Free energy of the three-level solid-on-solid model on the medial martini lattice

The infinite medial martini lattice has sites A to F in each cell (x,y). The bonds are A–B, A–C, A–E(1,−1), A–F(0,−1), B–C, B–D, B–E, C–D, C–F, D–E, D–F, E–F(−1,0) and their translates, where a bare letter means cell 0. Each site has a height h = 0 to 2, with steps gᵢⱼ = |hᵢ − hⱼ|, and eᵢ is 1 at either wall (h = 0 or 2) and 0 between them. The Boltzmann weight has a factor (4/5)^gᵢⱼ for each bond and 2^eᵢ for each site. Z sums these weights on a box of N sites with free boundaries. Bound p = lim (ln Z)/N, which is −βf per site.

Bounds are rounded outwards (lower ones down, upper ones up). Gaps and percentages come from the printed numbers.

Give the states 0, 1, 2 independent probabilities (5/13, 3/13, 5/13) on every site. By Gibbs–Bogoliubov, p is at least any state's entropy plus its mean log weight, here 1.0734 + (320/169) ln(4/5) + (10/13) ln 2, so p ≥ 1.1840.

Order the sites by y, then x, then letter, and write the weight as a product of one factor W per site, which depends on that site and on a few earlier ones, its shield. Summing over the last site turns its W into a number R(shield), and so on backwards, so each site multiplies Z by between min R and max R. Moving a positive factor from some sites in one W to their translates in another leaves p unchanged, and can make R more even. Each site is numbered 0, and its shield 1, 2, … is the first k of its list, but always includes those before the semicolon, with which it interacts.
A: E(1,−1), F(0,−1); F(−1,0), E(2,−1), F(1,−1), E(3,−1), F(2,−1)
B: A; F(−1,0), E(2,−1), F(1,−1), E(−1,0), F(−2,0), E(3,−1)
C: B, A; F(−1,0), E(2,−1), F(1,−1), E(3,−1), F(2,−1)
D: C, B; F(−1,0), E(2,−1), F(1,−1), E(3,−1), F(2,−1)
E: D, B, F(−1,0); E(−1,0), F(−2,0), C, E(−2,0)
F: D, C; E(2,−1), F(1,−1), E(3,−1), F(2,−1), E
Shield states are listed up to reflecting the heights.

With nothing moved, only the sites that interact with site 0 matter.
A: W = (4/5)^(g₀₁ + g₀₂) · 2^e₀, so R(00) = 2 + 16/25 + 512/625 = 2162/625, R(01) = R(10) = 8/5 + 4/5 + 128/125 = 428/125, R(02) = 2×32/25 + 16/25 = 16/5, R(11) = 2×32/25 + 1 = 89/25.
B: W = (4/5)^g₀₁ · 2^e₀, so R(0) = 2 + 4/5 + 32/25 = 102/25, R(1) = 2×8/5 + 1 = 21/5.
C: W = (4/5)^(g₀₁ + g₀₂) · 2^e₀, so R(00) = 2 + 16/25 + 512/625 = 2162/625, R(01) = R(10) = 8/5 + 4/5 + 128/125 = 428/125, R(02) = 2×32/25 + 16/25 = 16/5, R(11) = 2×32/25 + 1 = 89/25.
D: W = (4/5)^(g₀₁ + g₀₂) · 2^e₀, so R(00) = 2 + 16/25 + 512/625 = 2162/625, R(01) = R(10) = 8/5 + 4/5 + 128/125 = 428/125, R(02) = 2×32/25 + 16/25 = 16/5, R(11) = 2×32/25 + 1 = 89/25.
E: W = (4/5)^(g₀₁ + g₀₂ + g₀₃) · 2^e₀, so R(000) = 2.000 + 0.512 + 0.524 = 3.036, R(001) = R(010) = R(100) = 1.600 + 0.640 + 0.655 = 2.895, R(002) = R(020) = R(022) = 1.280 + 0.512 + 0.819 = 2.611, R(011) = R(101) = R(110) = 1.280 + 0.800 + 0.819 = 2.899, R(012) = R(021) = R(102) = 2×1.024 + 0.640 = 2.688, R(111) = 2×1.024 + 1 = 3.048.
F: W = (4/5)^(g₀₁ + g₀₂) · 2^e₀, so R(00) = 2 + 16/25 + 512/625 = 2162/625, R(01) = R(10) = 8/5 + 4/5 + 128/125 = 428/125, R(02) = 2×32/25 + 16/25 = 16/5, R(11) = 2×32/25 + 1 = 89/25.
Hence, rounding outwards, 16/5 × 102/25 × 16/5 × 16/5 × 2.611 × 16/5 ≤ e^(6p) ≤ 89/25 × 21/5 × 89/25 × 89/25 × 3.048 × 89/25, and 1.169 ≤ p ≤ 1.272.

At k = 1, move factors from 1 of B to 0 of A; 1,2 of A to 0,3 of E; 1,2 of C to 0,1 of B; 1,2 of D to 0,1 of C and 1,2 of F to 0,1 of D.
A: W = (4/5)^(g₀₁ + g₀₂) · 2^e₀ · (29/30)^e₀ · (25/24)^g₁₂, so R(00) = 1.933 + 0.640 + 0.792 = 3.365, R(01) = R(10) = 1.6111 + 0.8333 + 1.0311 ≈ 3.476, R(02) = 2×1.343 + 0.694 = 3.380, R(11) = 2×1.2373 + 1 ≈ 3.475.
B: W = (4/5)^g₀₁ · 2^e₀ · (30/29)^e₁ · (20/21)^g₀₁, so R(0) = 2.069 + 0.788 + 1.201 = 4.058, R(1) = 2×1.524 + 1 = 4.048.
C: W = (4/5)^(g₀₁ + g₀₂) · 2^e₀ · (21/20)^(−g₀₁ + g₁₂), so R(00) = 2.000 + 0.610 + 0.743 = 3.353, R(01) = 1.680 + 0.800 + 0.975 = 3.455, R(02) = 1.411 + 0.672 + 1.280 = 3.363, R(10) = 1.600 + 0.840 + 1.024 = 3.464, R(11) = 2×1.219 + 1 = 3.438.
D: W = (4/5)^(g₀₁ + g₀₂) · 2^e₀ · (21/20)^g₁₂ · (23/24)^g₀₁, so R(00) = 2.0000 + 0.6133 + 0.7524 ≈ 3.366, R(01) = 1.680 + 0.805 + 0.987 = 3.472, R(02) = 1.411 + 0.676 + 1.296 = 3.383, R(10) = 1.610 + 0.840 + 1.030 = 3.480, R(11) = 2×1.2267 + 1 ≈ 3.453.
E: W = (4/5)^(g₀₁ + g₀₂ + g₀₃) · 2^e₀ · (24/25)^g₀₃, so R(000) = 2.000 + 0.492 + 0.483 = 2.975, R(001) = 2.805, R(002) = 1.1796 + 0.4915 + 0.8192 ≈ 2.490, R(010) = R(100) = 2.818, R(011) = R(101) = 2.815, R(012) = R(102) = 2.582, R(020) = R(022) = 2.526, R(021) = 2.606, R(110) = 2.803, R(111) = 2.966.
F: W = (4/5)^(g₀₁ + g₀₂) · 2^e₀ · (24/23)^g₁₂, so R(00) = 2.000 + 0.640 + 0.819 = 3.459, R(01) = R(10) = 1.6696 + 0.8348 + 1.0685 ≈ 3.573, R(02) = 2×1.3937 + 0.6969 ≈ 3.484, R(11) = 2×1.280 + 1 = 3.560.
Hence, rounding outwards, 3.365 × 4.047 × 3.352 × 3.365 × 2.490 × 3.459 ≤ e^(6p) ≤ 3.476 × 4.059 × 3.464 × 3.481 × 2.975 × 3.573, and 1.197 ≤ p ≤ 1.251.

Next, arbitrary moved factors are optimized for each side separately, the lower one by a local search. The upper bound is then the Markov entropy decomposition, which replaces the entropy per site by that of a site given its shield. Gaps are relative to Δ = p − 1.1640, the gain over uniformly random states, which is 0.0563 at the midpoint of the best bounds.
k | shield states | p ≥ | p ≤ | gap/Δ | time
1 | 36 | 1.211 | 1.229 | 32% | 0.2 s
2 | 39 | 1.213 | 1.228 | 27% | 0.2 s
3 | 84 | 1.22000 | 1.22068 | 1.2% | 0.2 s
4 | 246 | 1.22026 | 1.22041 | 0.27% | 0.4 s
5 | 732 | 1.220331 | 1.220343 | 0.021% | 1 s
6 | 2,190 | 1.2203325 | 1.2203413 | 0.016% | 6 s
7 | 6,564 | 1.2203339 | 1.2203401 | 0.011% | 57 s

The Bethe approximation, 1.2154, lies 8.8% of Δ below the best lower bound. At k = 4, the upper bound is 1.272 with nothing moved, 1.2519 with one-site factors, 1.22048 with pairs and 1.22041 with triples, as with all factors.

The local distribution that attains the k = 7 upper bound has, uncertified, ⟨gᵢⱼ⟩ = 0.775 and ⟨eᵢ⟩ = 0.781, against 0.947 and 0.769 in the product state. With the weight 2^(eᵢ) changed to w^(eᵢ), w = 200/101 gives p ≤ 1.2125758 and w = 101/50 gives p ≤ 1.2281250. As p is convex in ln w, with slope ⟨eᵢ⟩, chords to p ≥ 1.2203339 prove 0.7796 ≤ ⟨eᵢ⟩ ≤ 0.7830, averaged over sites.